The best order of 6 unequal ions in a linear harmonic trap

6 classical particles move on the x axis: 3 of kind A (charge q = 1, trap energy 0.5x²), 1 of kind B (charge q = 3, trap energy 1.5x²), 1 of kind C (charge q = 4, trap energy 2x²) and 1 of kind D (charge q = 6, trap energy 3x²). A pair at distance r adds qq′/r. Find the order in the ground state, and enclose its energy E₀.

Bounds, including the cost of other orders, are rounded outwards (lower ones down, upper ones up), and the closest rival's energy down and its slack up. Percentages come from the printed bounds.

Clusters first. Write each trap energy as kx²/2. The k total 16, so Lagrange's identity bounds the trap energy below by Σ_pairs kk′r²/32, and each pair can be minimized alone.
pair | number | energy | best r | minimum
AA | 3 | (1/32)r² + 1/r | 2.52 | 0.5953
AB | 3 | (3/32)r² + 3/r | 2.52 | 1.7858
AC | 3 | (1/8)r² + 4/r | 2.52 | 2.3811
AD | 3 | (3/16)r² + 6/r | 2.52 | 3.5717
BC | 1 | (3/8)r² + 12/r | 2.52 | 7.1433
BD | 1 | (9/16)r² + 18/r | 2.52 | 10.7150
CD | 1 | (3/4)r² + 24/r | 2.52 | 14.2866
So E₀ ≥ 57.14. The sum of a triple's three such pair energies has the minimum (certified as below) AAA 1.992 (×1), ABA 4.467 (×3), ACA 5.676 (×3), ADA 8.079 (×3), ACB 12.125 (×3), ADB 16.977 (×3), ADC 21.386 (×3), BDC 35.216 (×1). Each pair lies in 4 triples, and dividing the total by 4 gives E₀ ≥ 60.83. The 15 clusters of 4, divided by 6, give 64.38. The 6 clusters of 5, divided by 4, give 67.26.

In a fixed order each pair energy is convex in x′ − x, so it lies above its tangent at trial positions, a constant force qq′/r². The particles then decouple. With G the net force on one from the others, minimizing kx²/2 − Gx gives E ≥ E_trial − Σ (kx − G)²/(2k) for that whole order. Take AACDBA at −3.27, −2.48, −1.35, 0.34, 1.98, 3.16. For each later particle, a row gives the distance, the pair energy and the force on that particle.
A₁ | 0.79, 1.2658, 1.602 | 1.92, 2.0833, 1.085 | 3.61, 1.662, 0.46 | 5.25, 0.5714, 0.109 | 6.43, 0.1555, 0.024
A₂ | 1.13, 3.5398, 3.133 | 2.82, 2.1277, 0.754 | 4.46, 0.6726, 0.151 | 5.64, 0.1773, 0.031
C₃ | 1.69, 14.2012, 8.403 | 3.33, 3.6036, 1.082 | 4.51, 0.8869, 0.197
D₄ | 1.64, 10.9756, 6.692 | 2.82, 2.1277, 0.754
B₅ | 1.18, 2.5424, 2.155
particle | G | kx | slack
A₁ | −3.28 | −3.27 | 5.0×10⁻⁵
A₂ | −2.467 | −2.48 | 8.5×10⁻⁵
C₃ | −5.464 | −5.4 | 0.00051
D₄ | 2.171 | 2.04 | 0.0014
B₅ | 5.879 | 5.94 | 0.00062
A₆ | 3.161 | 3.16 | 5.0×10⁻⁷
The rows' pair energies sum to 5.738 + 6.5174 + 18.6917 + 13.1033 + 2.5424, and the trap adds 23.2869. The minimum for AACDBA is therefore in [69.8770, 69.8798].

trial for AACDBA | lower | upper | gap/E₀
equal spacing 1.3 from −3.55, matched to the equilibrium | 53 | 73 | 29%
equilibrium rounded to 0.1 | 69.75 | 69.92 | 0.24%
equilibrium rounded to 0.01 | 69.8770 | 69.8798 | 0.0040%
equilibrium rounded to 0.001 | 69.879405 | 69.879417 | 1.7×10⁻⁵%
Measured from the final upper bound, the cluster bounds leave 18%, 13%, 7.9% and 3.7%.

The closest rival, AABDCA, taken at −3.31, −2.53, −1.53, 0.04, 1.78, 3.1, has the unbalanced forces 0.006, 0.018, −0.001, −0.062, −0.024, 0.032, so it can't go below its energy less its slack, 69.999 − 0.002 = 69.997. Certifying all 60 orders (up to reflection) at their equilibria, in interval arithmetic, took 0.09 s. The table has the lowest 14 and the highest two.
rank | order | spacings | E, at least
1 | AACDBA | 0.79, 1.13, 1.70, 1.63, 1.18 | 69.879414
2 | AABDCA | 0.78, 1.00, 1.57, 1.74, 1.33 | 69.999
3 | AADCBA | 0.81, 1.35, 1.67, 1.40, 1.17 | 70.070
4 | ABADCA | 1.16, 0.93, 1.18, 1.74, 1.33 | 70.223
5 | ABDACA | 1.18, 1.63, 1.18, 1.03, 1.31 | 70.241
6 | AADBCA | 0.81, 1.35, 1.53, 1.36, 1.31 | 70.300
7 | AACDAB | 0.79, 1.13, 1.69, 1.22, 1.00 | 70.373
8 | AAADCB | 0.77, 0.68, 1.23, 1.68, 1.49 | 70.429
9 | AABCDA | 0.77, 0.99, 1.34, 1.68, 1.57 | 70.526
10 | AAACDB | 0.75, 0.66, 1.03, 1.67, 1.73 | 70.554
11 | AACBDA | 0.79, 1.11, 1.32, 1.54, 1.57 | 70.620
12 | AADCAB | 0.81, 1.35, 1.66, 1.02, 0.97 | 70.628
13 | AACADB | 0.79, 1.11, 1.00, 1.16, 1.73 | 70.661
14 | AABDAC | 0.78, 1.00, 1.56, 1.20, 1.08 | 70.731
59 | CAAABD | 0.97, 0.54, 0.52, 0.79, 1.52 | 73.84
60 | CBAAAD | 1.37, 0.79, 0.52, 0.53, 1.11 | 73.89
The first equilibrium's energy is at most 69.879415. So 69.879414 ≤ E₀ ≤ 69.879415, and the ground state is AACDBA. Any inequivalent order costs at least 0.11 more, about 0.16% of E₀.